Keeping one direction of a positive remainder for a quartic single well

(a) A particle on the line has H = −d²/dx² + V with V = x⁴ + x³/4 (ħ²/2m = 1). E₀ is its lowest energy. Compare V with a solvable potential, then improve that bound by the Cauchy–Schwarz inequality.
(b) As in (a), with V = 2x⁴ + x³/4.

Bounds are rounded outwards (lower ones down, upper ones up). Percentages come from the rounded numbers as printed.

(a) With the harmonic potential V₀ = 9x²/4, H₀ has levels eₙ = (3/2)(2n + 1). It has φ = e^(−3x²/4) at energy e₀ = 3/2 and a gap Δ = 3 above it. The remainder P = V − V₀ + 5/3 is nonnegative,
  V − V₀ + 5/3 = x⁴ + x³/4 − 9x²/4 + 5/3 = (x² + x/8 − 5/4)² + (15/64)(x + 2/3)² ≥ 0
and dropping it gives E₀ ≥ 3/2 − 5/3 = −1/6.

Keep instead P ≥ |Pφ⟩⟨Pφ|/⟨P⟩ and H₀ ≥ e₀ + Δ(1 − |φ⟩⟨φ|). Their sum exceeds e₀ by at least the lower eigenvalue δ of a 2 × 2 matrix on the span of φ and Pφ, with trace Δ + ⟨P²⟩/⟨P⟩ and determinant Δ⟨P⟩. Averaging over the normalized φ², x is Gaussian with mean 0 and variance 1/3, so ⟨x²⟩ = 1/3, ⟨x³⟩ = 0, ⟨x⁴⟩ = 1/3, ⟨x⁵⟩ = 0, ⟨x⁶⟩ = 5/9, ⟨x⁷⟩ = 0 and ⟨x⁸⟩ = 35/27. Then
  ⟨P⟩ = ⟨x⁴ + x³/4 − 9x²/4 + 5/3⟩ = 1/3 − 3/4 + 5/3 = 5/4
  ⟨P²⟩ = ⟨x⁸ + x⁷/2 − 71x⁶/16 − 9x⁵/8 + 403x⁴/48 + 5x³/6 − 15x²/2 + 25/9⟩ = 35/27 − 355/144 + 403/144 − 5/2 + 25/9 = 103/54
  trace = 3 + (103/54)/(5/4) = 611/135 and determinant = 15/4
so E₀ ≥ −1/6 + δ = −1/6 + 611/270 − √((611/270)² − 15/4) > 0.925. From above, φ itself gives E₀ ≤ −1/6 + 5/4 = 13/12 < 1.084.

So 0.925 ≤ E₀ ≤ 1.084, a gap of 15% of the zero-point energy (1.05). Numerically (uncertified) E₀ ≈ 1.0518. On the same scale the lower bounds −0.167 and 0.925 miss it by 116% and 12%, and the upper by 3.1%. The projection recovers 90% of what dropping P lost.

(b) With the harmonic potential V₀ = 4x², H₀ has levels eₙ = 2(2n + 1). It has φ = e^(−x²) at energy e₀ = 2 and a gap Δ = 4 above it. The remainder P = V − V₀ + 7/3 is nonnegative,
  V − V₀ + 7/3 = 2x⁴ + x³/4 − 4x² + 7/3 = (x − 1)²[2(x + 17/16)² + 1/896] + (27/112)(x + 5/9)² ≥ 0
and dropping it gives E₀ ≥ 2 − 7/3 = −1/3.

Averaging over the normalized φ², x is Gaussian with mean 0 and variance 1/4, so ⟨x²⟩ = 1/4, ⟨x³⟩ = 0, ⟨x⁴⟩ = 3/16, ⟨x⁵⟩ = 0, ⟨x⁶⟩ = 15/64, ⟨x⁷⟩ = 0 and ⟨x⁸⟩ = 105/256. Then
  ⟨P⟩ = ⟨2x⁴ + x³/4 − 4x² + 7/3⟩ = 3/8 − 1 + 7/3 = 41/24
  ⟨P²⟩ = ⟨4x⁸ + x⁷ − 255x⁶/16 − 2x⁵ + 76x⁴/3 + 7x³/6 − 56x²/3 + 49/9⟩ = 105/64 − 3825/1024 + 19/4 − 14/3 + 49/9 = 31639/9216
  trace = 4 + (31639/9216)/(41/24) = 94615/15744 and determinant = 41/6
so E₀ ≥ −1/3 + δ = −1/3 + 94615/31488 − √((94615/31488)² − 41/6) > 1.189. From above, φ itself gives E₀ ≤ −1/3 + 41/24 = 11/8 = 1.375.

So 1.189 ≤ E₀ ≤ 1.375, a gap of 14% of the zero-point energy (1.33). Numerically (uncertified) E₀ ≈ 1.3326. On the same scale the lower bounds −0.334 and 1.189 miss it by 125% and 11%, and the upper by 3.2%. The projection recovers 91% of what dropping P lost.